Ground-state bootstrap of coupled anharmonic modes

On the whole of ℝ², with ħ = 1, H = ½(p_x² + p_y²) + V and
  V = 0.5x² + 0.5x⁴ + y⁴ + 0.5x + 0.5xy.
Bound the ground energy E₀ on both sides.

Bounds, including derived ones, are rounded outwards (lower ones down, upper ones up). Widths, growth factors and percentages come from the printed numbers, and keep two significant digits.

The partial derivatives of V are
  V_x = 2x³ + x + 0.5y + 0.5
  V_y = 4y³ + 0.5x
Stationarity, ⟨[H, O]⟩ = 0, gives
  O = xp_x: ⟨p_x²⟩ = 2⟨x⁴⟩ + ⟨x²⟩ + 0.5⟨xy⟩ + 0.5⟨x⟩
  O = yp_y: ⟨p_y²⟩ = 4⟨y⁴⟩ + 0.5⟨xy⟩
  O = p_x: 2⟨x³⟩ + ⟨x⟩ + 0.5⟨y⟩ + 0.5 = 0
  O = p_y: 4⟨y³⟩ + 0.5⟨x⟩ = 0
So E₀ = ⟨ε⟩, with ε = 1.5x⁴ + 3y⁴ + x² + xy + 0.75x.

Every state has ⟨O†O⟩ ≥ 0, and the ground state also has ⟨O†[H, O]⟩ ≥ 0, as O cannot lower its energy. For O = ∂_x + W, with a polynomial W, these are ⟨P⟩ ≥ 0 and ⟨N⟩ ≥ 0, where
  P = xV_x + W² − W_x, N = ½V_xx − 2WV_x + 0.5|∇W|², and likewise in the other variables.

From below:
  O = ∂_x + 0.3 + 1.3x + 0.2y − 0.2x²: P₁ = 2.04x⁴ − 0.52x³ − 0.08x²y + 2.57x² + 1.02xy + 0.04y² + 1.68x + 0.12y − 1.21
  O = ∂_y + 0.2x + 1.3y + 0.1y²: P₂ = 4.01y⁴ + 0.04xy² + 0.26y³ + 0.04x² + 1.02xy + 1.69y² − 0.2y − 1.3
  ε − 0.5P₁ − 0.5P₂ = 0.48x⁴ + 0.995y⁴ + 0.26x³ + 0.04x²y − 0.02xy² − 0.13y³ − 0.305x² − 0.02xy − 0.865y² − 0.09x + 0.04y + 1.255
This equals 0.98 + vᵀGv, where the positive pivots of G's Gaussian elimination show that it is a sum of squares:
  v = (y², x², y, x, 1), G = [0.995, 0, −0.065, −0.01, −0.442; 0, 0.48, 0.02, 0.13, −0.182; −0.065, 0.02, 0.019, −0.01, 0.02; −0.01, 0.13, −0.01, 0.059, −0.045; −0.442, −0.182, 0.02, −0.045, 0.275], pivots ≈ 1.0, 0.48, 0.014, 0.0051, 0.0090
Hence E₀ ≥ 0.98.

From above:
  O = ∂_x + 2.1x: N₃ = −8.4x⁴ − 1.2x² − 2.1xy − 2.1x + 2.705
  O = ∂_y + 2.7y: N₄ = −21.6y⁴ − 2.7xy + 6y² + 3.645
  −ε − 0.26N₃ − 0.18N₄ + 0.11V_x − 0.02V_y = 0.684x⁴ + 0.888y⁴ + 0.22x³ − 0.08y³ − 0.688x² + 0.032xy − 1.08y² − 0.104x + 0.055y − 1.3044
This equals −1.86 + vᵀGv:
  v = (y², x², y, x, 1), G = [0.888, 0, −0.04, 0, −0.549; 0, 0.684, 0, 0.11, −0.365; −0.04, 0, 0.018, 0.016, 0.0275; 0, 0.11, 0.016, 0.042, −0.052; −0.549, −0.365, 0.0275, −0.052, 0.5556], pivots ≈ 0.89, 0.68, 0.016, 0.0085, 0.019
Hence E₀ ≤ 1.86.

Give weight 1 to x and y and weight 2 to each momentum. Both conditions, for all O up to a total weight, and stationarity, for products of two such O, form a semidefinite program in the moments. Its least and greatest ⟨H⟩ bound E₀, and its duals are checked exactly. The width between the bounds is relative to the zero-point energy, E₀ − min V ≈ 1.48.

constraints | free moments | lower | upper | width | seconds
⟨V⟩ with position moments only | 14 | −0.1688 | none | — | 0.02
weight 2, without ⟨O†[H, O]⟩ ≥ 0 | 11 | 1.01 | none | — | 0.02
weight 2 (8 operators) | 17 | 1.01 | 1.82 | 0.55 | 0.04
weight 3 (16 operators) | 35 | 1.3066 | 1.342 | 0.024 | 0.09
weight 4 (30 operators) | 52 | 1.309776 | 1.31031 | 3.6×10⁻⁴ | 0.4
weight 5 (50 operators) | 85 | 1.30978884 | 1.30978956 | 4.9×10⁻⁷ | 2
weight 6 (80 operators) | 115 | 1.30978887 | 1.30978888 | 6.8×10⁻⁹ | 9

Trial states give E₀ ≤ 1.3162 (Hartree product) and E₀ ≤ 1.30978888 (44 oscillator states a variable). The bootstrap's upper bound passes the first at weight 4.

With constraints left out at weight 4, each bound's distance from the opposite end of the best interval, [1.30978887, 1.30978888], grows by the factor in brackets:

restriction | lower | upper
no O above weight 2 mixes variables | 1.309739 (×3.9) | 1.31051 (×1.4)
⟨O†O⟩ only without momenta | 1.09 (×17000) | 1.393 (×160)
⟨O†[H, O]⟩ ≥ 0 only to weight 3, stationarity kept | 1.3071 (×210) | 1.342 (×62)
⟨O†O⟩ only to weight 3 | 1.3073 (×190) | 1.321 (×22)
no O of weight 4 acts on y | 1.3076 (×170) | 1.334 (×46)

The same constraints bound other means. The further columns are uncertified.

mean of | certified at weight 4 | a loose optimum at weight 2, without ⟨O†[H, O]⟩ ≥ 0 | Hartree product state
x | [−0.18998, −0.18970] | −0.15 | −0.19
y | [0.03110, 0.03170] | 0.016 | 0.032
x² | [0.33738, 0.33768] | 0.40 | 0.34
y² | [0.28960, 0.29046] | 0.41 | 0.29
xy | [−0.03156, −0.03128] | −0.059 | −0.0060
x⁴ | [0.31020, 0.31054] | 0.19 | 0.31
p_x² | [0.84746, 0.84778] | 0.68 | 0.85

The variance of y is at least 0.288, so the dipole sum rule makes its polarizability at least 4 × 0.288² ≥ 0.331. A Gaussian with variances 0.29 and 0.27, centred at (−0.18, 0.03), gives E₀ ≤ 1.3376, above the best upper bound by 1.9% of the zero-point energy. The harmonic approximation min V + ½Σω, with min V ≈ −0.1687 and ω ≈ 1.238, 1.633, gives 1.2668, which is provably too low.